NH₃⁹⁺ as a zigzag: a lower bound from the local energy of a combination of Slater functions

An electron moves around these fixed nuclei, with positions (x, y, z) in bohr:
  1: charge 7 at (0.007, 0.002, 0)
  2: charge 1 at (−0.368, −0.338, 0)
  3: charge 1 at (−0.868, −0.088, 0)
  4: charge 1 at (−1.243, −0.428, 0)
E is the ground-state energy. In atomic units, without the constant repulsion between the nuclei, H = −∇²/2 + V, where V is the sum over the nuclei of −(charge)/(distance from the nucleus). Write Δ for ∇².
A variational calculation with many Gaussians gives E ≈ −28.393 (computed). The task is to prove a lower bound without a basis set.

Terms that are alike share a coefficient, and are written as sums:
  Σ is over all the nuclei
  Σ_A is over nucleus 1
  Σ_B is over nucleus 2
  Σ_C is over nucleus 3
  Σ_D is over nucleus 4
  Σ_K is over the pair (1, 2), 0.51 apart
  Σ_L is over the pair (3, 4), 0.51 apart
  Σ_M is over the pair (2, 3), 0.56 apart
Inside a sum, a is the electron's distance from the first nucleus and b from the second. So |∇a| = 1 and Δa = 2/a, and c = ∇a·∇b is the cosine of the angle between the directions to the two nuclei. Also r² = x² + y² + z².

For a positive function P, which may have cusps but no kink across a surface, the local energy of φ = P is
  W = Hφ/φ = V − ΔP/(2P).
For any state ψ, integration by parts gives ⟨ψ|H − W|ψ⟩ = ∫|∇ψ − ψ∇φ/φ|²/2 ≥ 0, so E ≥ inf W (Barta's inequality). If P is a linear combination of fixed functions, W ≥ a given bound is one linear constraint on the coefficients for each point, so the best bound comes from linear programs, and needs no integrals. Only a few constraints are active. Adding a multiple of f to P changes W at the rate ((V − W)f − Δf/2)/P. The sum of these rates, weighted by the active constraints' Lagrange multipliers, is the rate at which the best bound starts to change, so it gives the coefficient's sign. The exception is an f that outgrows P far away, as a negative coefficient would then make P negative. Limits are for ε → 0⁺. Where W diverges, the constraint is that its leading coefficient is not negative, and the rates are those of that coefficient. The rates use the printed coefficients. Multipliers and optimized values are only computed. The multipliers add up to 1, apart from those where W diverges, and negligible ones are left out. “Proved” means that P > 0 and W ≥ the bound were verified for all configurations by interval arithmetic on boxes, with 1/r as a coordinate far away, and with each pole bounded through its coefficient. Proved bounds are rounded down, and the gaps and their percentages come from the bounds and E as printed.

Far away, W tends to −k²/2 if P falls off as exp(−kr), so the bound can only approach E if k ≤ √(−2E) ≈ 7.54. Start with equal orbitals on all the nuclei, P = Σ(exp(−6.9a)). At a nucleus, W has a pole with coefficient 6.9/P minus the charge. For one nucleus of each kind:
  nucleus 1: P ≈ 1.033, coefficient −0.320
  nucleus 2: P ≈ 1.054, coefficient 5.546
  nucleus 3: P ≈ 1.054, coefficient 5.546
  nucleus 4: P ≈ 1.033, coefficient 5.680
A negative pole leaves W unbounded below, so this gives no bound.

Each new term comes from a scan of simple ones, with exponents and constants sized from the variational calculation. Every candidate in turn is added, with all the coefficients roughly optimized, and is set aside if that fails or makes them very large. One of the rest is picked by how close its bound comes to the computed E, with a penalty for a long formula. The other candidates shown are sampled afterwards, favouring those that gain, but leaving out any that beat it or nearly tie. Pairs of the candidates shown are tried too, though some may be skipped. A pair is kept only if it looks clearly better than those tried that include the term picked and have no tiny coefficient. The search also tries dropping a term that it added earlier. These tries are reported only when they are adopted.

Round 1. About 130 candidates are tried for a term βf, including these:
  f = exp(−10√(0.1 + r²)), Δf = (100r²/(0.1 + r²) + 10r²/((0.1 + r²)√(0.1 + r²)) − 30/√(0.1 + r²)) exp(−10√(0.1 + r²)).
  f = Σ_K(b exp(−6.9a)), Δf = Σ_K((2/b − 13.8b/a + 47.61b − 13.8c) exp(−6.9a)). It outgrows P far away, so β ≥ 0.
  f = Σ_C(exp(−6.9a)/(0.2 + a)), Δf = Σ_C((−13.8/(a(0.2 + a)) + 47.61/(0.2 + a) − 2/(a(0.2 + a)²) + 13.8/(0.2 + a)² + 2/(0.2 + a)³) exp(−6.9a)).
  f = Σ_K(exp(−6.9a)/(0.2 + b)), Δf = Σ_K((−13.8/(a(0.2 + b)) + 47.61/(0.2 + b) − 2/(b(0.2 + b)²) + 13.8c/(0.2 + b)² + 2/(0.2 + b)³) exp(−6.9a)).
  f = Σ_A(exp(−10a)), Δf = Σ_A((100 − 20/a) exp(−10a)).
  f = Σ_K(exp(−3.45a − 6.9b)), Δf = Σ_K((−6.9/a − 13.8/b + 11.9025(5 + 4c)) exp(−3.45a − 6.9b)).
  f = exp(−6.9√(0.1 + r²)), Δf = (47.61r²/(0.1 + r²) + 6.9r²/((0.1 + r²)√(0.1 + r²)) − 20.7/√(0.1 + r²)) exp(−6.9√(0.1 + r²)).
With all the coefficients optimized again:
  f | best β | bound
  exp(−10√(0.1 + r²)) | −1.1 | −36
  Σ_K(b exp(−6.9a)) | no bound
  Σ_C(exp(−6.9a)/(0.2 + a)) | no bound
  Σ_K(exp(−6.9a)/(0.2 + b)) | no bound
  Σ_A(exp(−10a)) | 0.11 | −35
  Σ_K(exp(−3.45a − 6.9b)) | −3.1 | −102
  exp(−6.9√(0.1 + r²)) | −0.42 | −36
Keep Σ_A(exp(−10a)), so that P = Σ(exp(−6.9a)) + β Σ_A(exp(−10a)).
With β = 0.2, E ≥ −35.1 is proved, which leaves a gap of 6.7 to the computed E.
At the optimum, the active constraints are:
  (1) (−0.11, −0.09, 0), 0.15 from nucleus 1: multiplier 1
  (2) (0.007 + ε, 0.002, 0), on nucleus 1: the coefficient of 1/ε in W, multiplier 0.044

Round 2. About 130 candidates are tried for a term γf, including these:
  f = Σ_K(exp(−6.9a)/(0.5 + b)), Δf = Σ_K((−13.8/(a(0.5 + b)) + 47.61/(0.5 + b) − 2/(b(0.5 + b)²) + 13.8c/(0.5 + b)² + 2/(0.5 + b)³) exp(−6.9a)).
  f = Σ_L(ab exp(−5a − 5b)), Δf = Σ_L((2a/b + 2b/a − 10a(2 + c) − 10b(2 + c) + 2c + 50ab(1 + c)) exp(−5a − 5b)).
  f = Σ_B(exp(−6.9a)), Δf = Σ_B((47.61 − 13.8/a) exp(−6.9a)).
With all the coefficients optimized again:
  f | rates at (1), (2) | weighted sum | best γ | bound
  Σ_K(exp(−6.9a)/(0.5 + b)) | 13, −0.26 | 13 | 0.84 | −31.0
  Σ_L(ab exp(−5a − 5b)) | −0.0042, −0.00011 | −0.0042 | −20 | −34.9
  Σ_B(exp(−6.9a)) | −3.7, −0.18 | −3.7 | −0.87 | −31.8
Keep Σ_K(exp(−6.9a)/(0.5 + b)), so that P = Σ(exp(−6.9a)) + β Σ_A(exp(−10a)) + γ Σ_K(exp(−6.9a)/(0.5 + b)).
With γ = 0.8 and β = 0.2, E ≥ −31.1 is proved, which leaves a gap of 2.7.
At the optimum, the active constraints are:
  (1) (−0.31, 0.13, 0), 0.34 from nucleus 1: multiplier 0.69
  (2) (0.06, 0.07, 0), 0.086 from nucleus 1: multiplier 0.31

Round 3. So far k = 6.9. Try other values in P = Σ(exp(−ka)) + β Σ_A(exp(−10a)) + γ Σ_K(exp(−ka)/(0.5 + b)), optimizing the coefficients for each:
  k = 5.4: set aside (meaning that the optimization failed, or made a coefficient far larger)
  k = 6: set aside
  k = 6.5: set aside
  k = 6.9: −31.04
  k = 7: −31.23
  k = 7.5: −33.05
So k stays at 6.9.

Round 4. About 130 candidates are tried for a term δf, including these:
  f = Σ_B(a exp(−20a)), Δf = Σ_B((2/a − 80 + 400a) exp(−20a)).
  f = Σ_B(exp(−10a)), Δf = Σ_B((100 − 20/a) exp(−10a)).
  f = Σ_K(exp(−6.9b)/(0.2 + a)), Δf = Σ_K((−13.8/(b(0.2 + a)) + 47.61/(0.2 + a) − 2/(a(0.2 + a)²) + 13.8c/(0.2 + a)² + 2/(0.2 + a)³) exp(−6.9b)).
  f = Σ_M(exp(−3.45a − 6.9b)), Δf = Σ_M((−6.9/a − 13.8/b + 11.9025(5 + 4c)) exp(−3.45a − 6.9b)).
  f = Σ_B(a exp(−10a)), Δf = Σ_B((2/a − 40 + 100a) exp(−10a)).
  f = Σ_D(a² exp(−6.9a)), Δf = Σ_D((6 − 41.4a + 47.61a²) exp(−6.9a)). It outgrows P far away, so δ ≥ 0.
  f = Σ_M((a − b) exp(−6.9a)), Δf = Σ_M((2/a − 13.8(a − b)/a − 2/b + 13.8(c − 1) + 47.61(a − b)) exp(−6.9a)).
With all the coefficients optimized again:
  f | rates at (1), (2) | weighted sum | best δ | bound
  Σ_B(a exp(−20a)) | −0.018, −0.00077 | −0.013 | −15 | −30.87
  Σ_B(exp(−10a)) | −0.88, −0.22 | −0.68 | −0.65 | −30.60
  Σ_K(exp(−6.9b)/(0.2 + a)) | −1.4, −3.4 | −2.0 | −0.34 | −30.43
  Σ_M(exp(−3.45a − 6.9b)) | −0.22, −0.017 | −0.16 | −1.4 | −30.83
  Σ_B(a exp(−10a)) | −0.11, −0.11 | −0.11 | −3.9 | −30.67
  Σ_D(a² exp(−6.9a)) | −0.0040, −0.0078 | −0.0052 | no gain (meaning under about 1% of what is left to gain)
  Σ_M((a − b) exp(−6.9a)) | 0.59, 0.38 | 0.52 | 1.3 | −30.36
Some of their pairs, including the one that looked best, as δf + ηg:
  f | g | best δ, η | bound
  Σ_B(exp(−10a)) | Σ_B(a exp(−10a)) | −0.82, −3.6 | −29.78
  Σ_B(a exp(−20a)) | Σ_B(a exp(−10a)) | −8.8, −5.2 | −30.19
  Σ_B(a exp(−20a)) | Σ_M(exp(−3.45a − 6.9b)) | −15, −1.6 | −30.68
  Σ_M(exp(−3.45a − 6.9b)) | Σ_M((a − b) exp(−6.9a)) | −2.1, 1.3 | −30.09
Keep Σ_B(exp(−10a)) and Σ_B(a exp(−10a)), so that P = Σ(exp(−6.9a)) + β Σ_A(exp(−10a)) + γ Σ_K(exp(−6.9a)/(0.5 + b)) + δ Σ_B(exp(−10a)) + η Σ_B(a exp(−10a)).
With η = −3.6, δ = −0.83, γ = 0.31 and β = 0.12, E ≥ −29.82 is proved, which leaves a gap of 1.4.
At the optimum, the active constraints are:
  (1) (−0.21, 0.1, 0), 0.24 from nucleus 1: multiplier 0.67
  (2) (0.034, 0.074, 0), 0.077 from nucleus 1: multiplier 0.31
  (3) (−0.37, −0.2, 0), 0.14 from nucleus 2: multiplier 0.02

Round 5. About 130 candidates are tried for a term ζf, including these:
  f = Σ_L((b² − a²) exp(−10b)), Δf = Σ_L((20a²/b − 60b − 100a² + 40ac + 100b²) exp(−10b)).
  f = Σ_C(exp(−6.9a)), Δf = Σ_C((47.61 − 13.8/a) exp(−6.9a)).
  f = exp(−10√(0.1 + r²)).
  f = Σ_L((a + b)² exp(−3.45a − 3.45b)), Δf = Σ_L((4(a + b)/a − 6.9(a + b)²/a + 4(a + b)/b − 6.9(a + b)²/b + 4(1 + c) − 27.6(1 + c)(a + b) + 23.805(1 + c)(a + b)²) exp(−3.45a − 3.45b)). It outgrows P far away, so ζ ≥ 0.
  f = Σ_L(exp(−6.9b)/(0.5 + a)), Δf = Σ_L((−13.8/(b(0.5 + a)) + 47.61/(0.5 + a) − 2/(a(0.5 + a)²) + 13.8c/(0.5 + a)² + 2/(0.5 + a)³) exp(−6.9b)).
  f = Σ_M((a + b)² exp(−3.45a − 3.45b)), Δf = Σ_M((4(a + b)/a − 6.9(a + b)²/a + 4(a + b)/b − 6.9(a + b)²/b + 4(1 + c) − 27.6(1 + c)(a + b) + 23.805(1 + c)(a + b)²) exp(−3.45a − 3.45b)). It outgrows P far away, so ζ ≥ 0.
  f = z² exp(−10√(0.1 + r²)), Δf = (2 + 100r²z²/(0.1 + r²) + 10r²z²/((0.1 + r²)√(0.1 + r²)) − 70z²/√(0.1 + r²)) exp(−10√(0.1 + r²)).
With all the coefficients optimized again:
  f | rates at (1), (2), (3) | weighted sum | best ζ | bound
  Σ_L((b² − a²) exp(−10b)) | −0.00094, −0.00014, −0.0080 | −0.00083 | no gain
  Σ_C(exp(−6.9a)) | −0.54, −0.18, −1.3 | −0.44 | −0.99 | −29.43
  exp(−10√(0.1 + r²)) | 0.82, −1.1, −0.20 | 0.20 | 0.66 | −29.71
  Σ_L((a + b)² exp(−3.45a − 3.45b)) | −0.17, −0.17, 0.32 | −0.16 | no gain
  Σ_L(exp(−6.9b)/(0.5 + a)) | −0.026, −0.0058, −0.22 | −0.024 | −0.69 | −29.76
  Σ_M((a + b)² exp(−3.45a − 3.45b)) | −0.012, −1.0, 2.8 | −0.26 | no gain
  z² exp(−10√(0.1 + r²)) | −0.068, −0.046, −0.032 | −0.060 | −2.3 | −29.64
Keep Σ_C(exp(−6.9a)), so that P = Σ(exp(−6.9a)) + β Σ_A(exp(−10a)) + γ Σ_K(exp(−6.9a)/(0.5 + b)) + δ Σ_B(exp(−10a)) + η Σ_B(a exp(−10a)) + ζ Σ_C(exp(−6.9a)).
With ζ = −0.99, η = −4, δ = −0.7, γ = 0.23 and β = 0.11, E ≥ −29.45 is proved, which leaves a gap of 1.1.

Round 6. About 130 candidates are tried for a term κf, including these:
  f = Σ_A(exp(−6.9a)), Δf = Σ_A((47.61 − 13.8/a) exp(−6.9a)).
  f = Σ_K(exp(−5a − 5b)), Δf = Σ_K((−10/a − 10/b + 50 + 50c) exp(−5a − 5b)).
  f = Σ_B(exp(−20a)), Δf = Σ_B((400 − 40/a) exp(−20a)).
  f = y² exp(−10√(0.1 + r²)), Δf = (2 + 100r²y²/(0.1 + r²) + 10r²y²/((0.1 + r²)√(0.1 + r²)) − 70y²/√(0.1 + r²)) exp(−10√(0.1 + r²)).
With all the coefficients optimized again:
  f | best κ | bound
  Σ_A(exp(−6.9a)) | 2.1 | −29.06
  Σ_K(exp(−5a − 5b)) | −0.23 | −29.38
  Σ_B(exp(−20a)) | −0.22 | −29.32
  y² exp(−10√(0.1 + r²)) | −2.9 | −29.37
Keep Σ_A(exp(−6.9a)), so that P = Σ(exp(−6.9a)) + β Σ_A(exp(−10a)) + γ Σ_K(exp(−6.9a)/(0.5 + b)) + δ Σ_B(exp(−10a)) + η Σ_B(a exp(−10a)) + ζ Σ_C(exp(−6.9a)) + κ Σ_A(exp(−6.9a)).
With κ = 2, ζ = −0.99, η = −3, δ = −0.89, γ = 0.5 and β = 0.2, E ≥ −29.08 is proved, which leaves a gap of 0.69.

Round 7. About 130 candidates are tried for a term νf, including these:
  f = Σ_C(exp(−6.9a)/(0.5 + a)), Δf = Σ_C((−13.8/(a(0.5 + a)) + 47.61/(0.5 + a) − 2/(a(0.5 + a)²) + 13.8/(0.5 + a)² + 2/(0.5 + a)³) exp(−6.9a)).
  f = x exp(−6.9√(0.1 + r²))/(0.1 + r²), Δf = (−34.5x/((0.1 + r²)√(0.1 + r²)) − 10x/(0.1 + r²)² + 47.61r²x/(0.1 + r²)² + 34.5r²x/((0.1 + r²)²√(0.1 + r²)) + 8r²x/(0.1 + r²)³) exp(−6.9√(0.1 + r²)).
  f = Σ_A(a³ exp(−6.9a)), Δf = Σ_A((12a − 55.2a² + 47.61a³) exp(−6.9a)). It outgrows P far away, so ν ≥ 0.
  f = Σ_B(a³ exp(−6.9a)), Δf = Σ_B((12a − 55.2a² + 47.61a³) exp(−6.9a)). It outgrows P far away, so ν ≥ 0.
  f = Σ_K(ab exp(−3.45a − 3.45b)), Δf = Σ_K((2a/b + 2b/a − 6.9a(2 + c) − 6.9b(2 + c) + 2c + 23.805ab(1 + c)) exp(−3.45a − 3.45b)). It outgrows P far away, so ν ≥ 0.
  f = Σ_K(exp(−3.45a − 3.45b)), Δf = Σ_K((−6.9/a − 6.9/b + 23.805(1 + c)) exp(−3.45a − 3.45b)).
  f = y² exp(−6.9√(0.1 + r²))/(0.1 + r²), Δf = (2/(0.1 + r²) − 48.3y²/((0.1 + r²)√(0.1 + r²)) − 14y²/(0.1 + r²)² + 47.61r²y²/(0.1 + r²)² + 34.5r²y²/((0.1 + r²)²√(0.1 + r²)) + 8r²y²/(0.1 + r²)³) exp(−6.9√(0.1 + r²)).
With all the coefficients optimized again:
  f | best ν | bound
  Σ_C(exp(−6.9a)/(0.5 + a)) | no gain
  x exp(−6.9√(0.1 + r²))/(0.1 + r²) | −0.13 | −28.84
  Σ_A(a³ exp(−6.9a)) | no gain
  Σ_B(a³ exp(−6.9a)) | no gain
  Σ_K(ab exp(−3.45a − 3.45b)) | 1.7 | −29.05
  Σ_K(exp(−3.45a − 3.45b)) | 0.91 | −28.94
  y² exp(−6.9√(0.1 + r²))/(0.1 + r²) | −0.33 | −28.97
Keep x exp(−6.9√(0.1 + r²))/(0.1 + r²), so that P = Σ(exp(−6.9a)) + β Σ_A(exp(−10a)) + γ Σ_K(exp(−6.9a)/(0.5 + b)) + δ Σ_B(exp(−10a)) + η Σ_B(a exp(−10a)) + ζ Σ_C(exp(−6.9a)) + κ Σ_A(exp(−6.9a)) + νx exp(−6.9√(0.1 + r²))/(0.1 + r²).
With ν = −0.13, κ = 3.6, ζ = −0.99, η = −2.6, δ = −0.88, γ = 0.5 and β = 0.28, E ≥ −28.86 is proved, which leaves a gap of 0.47.

In all, P = Σ(exp(−6.9a)) + 0.28 Σ_A(exp(−10a)) + 0.5 Σ_K(exp(−6.9a)/(0.5 + b)) − 0.88 Σ_B(exp(−10a)) − 2.6 Σ_B(a exp(−10a)) − 0.99 Σ_C(exp(−6.9a)) + 3.6 Σ_A(exp(−6.9a)) − 0.13x exp(−6.9√(0.1 + r²))/(0.1 + r²)
gives E ≥ −28.86. The gap is 1.6% of the binding energy, −E.